Sums of squares for a spin-½ chain with XIX, YY and Z terms

Each site n ∈ ℤ has a spin ½, with Pauli matrices Xₙ, Yₙ, Zₙ, and

H = Σₙ [XₙXₙ₊₂ − 0.5 YₙYₙ₊₁ + 0.5 Zₙ].

Bound the ground-state energy per site, e, by writing H as a constant plus squares.

Bounds are rounded outwards (lower ones down, upper ones up), but values after ≈ are rounded to the nearest. Gaps come from the printed numbers, unless stated otherwise.

Term by term, e ≥ −2. Anticommuting terms do better: (X₁X₃ − 0.5Y₁Y₂ + 0.5Z₁)² = 1.5, so e ≥ −√1.5 ≥ −1.225.

A square A†A has a nonnegative mean, and a Pauli string's lies in [−1, 1]. Write ≃ for equality once summed over translates.
A = 9 + 3Z₃ − 2Y₂Y₃ − 2Y₃Y₄ + 4X₁X₃ + 4X₃X₅ has A†A = 130 + 54Z₃ − 36Y₂Y₃ − 36Y₃Y₄ + 72X₁X₃ + 8Y₂Y₄ + 72X₃X₅ + 32X₁X₅ ≃ 130 + 54Z₁ − 72Y₁Y₂ + 144X₁X₃ + 8Y₁Y₃ + 32X₁X₅.
B = 5X₁X₃ − 2iY₁X₃ + Z₁Z₃ − 4X₃X₅ has B†B = 46 + 20Z₁ − 10Y₁Y₃ − 40X₁X₅.
The summand of H is then ≃ (1/144) A†A + (1/180) B†B − 139/120 + (1/72) Z₁, so e ≥ −139/120 − 1/72 = −211/180 ≈ −1.1722.

A better choice:
C = 3 + 3iX₁Y₂ + 3iY₂X₃ + 5X₁X₃ − iX₁Y₃ − 2iY₁X₃ − 2X₃X₅ has C†C = 61 + 20Z₁ + 10Z₃ − 12Y₁Y₂ − 6Y₂Y₃ + 48X₁X₃ + 4Z₁Z₃ − 12X₃X₅ − 20X₁X₅ − 4X₁Z₃X₅ ≃ 61 + 30Z₁ − 18Y₁Y₂ + 36X₁X₃ + 4Z₁Z₃ − 20X₁X₅ − 4X₁Z₃X₅.
D = 12 + 3Z₃ − 3Y₂Y₃ − 3Y₃Y₄ + 4X₁X₃ − iX₁Y₃ − 2Z₁Z₃ + 7X₃X₅ has D†D = 241 − 12Z₁ + 80Z₃ − 72Y₂Y₃ − 72Y₃Y₄ + 90X₁X₃ + 16Y₁Y₃ − 48Z₁Z₃ + 18Y₂Y₄ + 168X₃X₅ + 56X₁X₅ + 14X₁Z₃X₅ ≃ 241 + 68Z₁ − 144Y₁Y₂ + 258X₁X₃ + 34Y₁Y₃ − 48Z₁Z₃ + 56X₁X₅ + 14X₁Z₃X₅.
E = 1 + 3X₁X₃ − iX₁Y₃ − 2iY₁X₃ − 3Y₁Y₃ + 3Z₁Z₃ − 2X₃X₅ has E†E = 37 + 18Z₁ + 18Z₃ + 24X₁X₃ − 24Y₁Y₃ + 28Z₁Z₃ − 4X₃X₅ − 12X₁X₅ − 4X₁Z₃X₅ ≃ 37 + 36Z₁ + 20X₁X₃ − 24Y₁Y₃ + 28Z₁Z₃ − 12X₁X₅ − 4X₁Z₃X₅.
The summand of H is then ≃ 0.0054 C†C + 0.0028 D†D + 0.004 E†E − 1.1522 + 0.0036 Z₁ + 0.0004 Y₁Y₂ + 0.0032 X₁X₃ + 0.0008 Y₁Y₃ + 0.0008 Z₁Z₃ − 0.0008 X₁X₅ − 0.0016 X₁Z₃X₅, so e ≥ −1.1634, after subtracting the sizes of the leftover strings.

Matrix-product states of bond dimension χ give e ≤ −1.096 (χ = 2) and −1.097 (χ = 4 to 32). From its unrounded means, the best has ⟨C†C⟩ = 2.0, ⟨D†D⟩ = 15 and ⟨E†E⟩ = 1.4. With their weights these contribute 0.011 + 0.042 + 0.006 = 0.059 to its excess of about 0.066 over −1.1634, and the leftover strings the rest. The best product state found has −1.0625, which puts the correlation energy at about 0.0345. Gaps to −1.097 below are fractions of that.

A semidefinite program finds the best squares built from all strings, of limited length, in a window of sites, with leftover terms of H bounded by their size:

most factors | most sites spanned | window | strings | e ≥ | gap | time
1 | 1 | 4 | 13 | −1.50001 | 12× | 0.01 s
1 | 1 | 12 | 37 | −1.50001 | 12× | 0.02 s
2 | 2 | 4 | 40 | −1.221 | 359% | 0.01 s
2 | 2 | 10 | 112 | −1.141 | 128% | 0.09 s
2 | 3 | 6 | 100 | −1.131 | 99% | 0.08 s
3 | 3 | 4 | 112 | −1.221 | 359% | 0.05 s
3 | 3 | 6 | 208 | −1.129 | 93% | 0.4 s
2 | 3 | 10 | 184 | −1.114 | 49% | 0.4 s
3 | 3 | 8 | 304 | −1.112 | 43% | 2 s
3 | 4 | 6 | 397 | −1.129 | 93% | 2 s

So −1.112 ≤ e ≤ −1.097. The lower bound comes from the row (3, 3, 8), by a separate certificate that is not printed. The row (2, 3, 10) falls from −1.114 to −1.119 when the squares may not use Xₙ anywhere, −1.118 without Yₙ, −1.115 without ZₙXₙ₊₁, −1.115 without XₙZₙ₊₁, −1.115 without ZₙXₙ₊₂ and −1.115 without XₙZₙ₊₂. Dropping the identity or XₙXₙ₊₂ alone widens its unrounded gap by under 2%. Other strings, which it uses no more than these, were not tested.

uncertified mean | best row's optimum | trial state
XₙXₙ₊₂ | −0.857 | −0.892
YₙYₙ₊₁ | 0.191 | 0.143
Zₙ | −0.319 | −0.269
YₙYₙ₊₂ | 0.206 | 0.083
ZₙZₙ₊₂ | 0.256 | 0.130
XₙXₙ₊₄ | 0.839 | 0.881
XₙZₙ₊₂Xₙ₊₄ | −0.202 | −0.205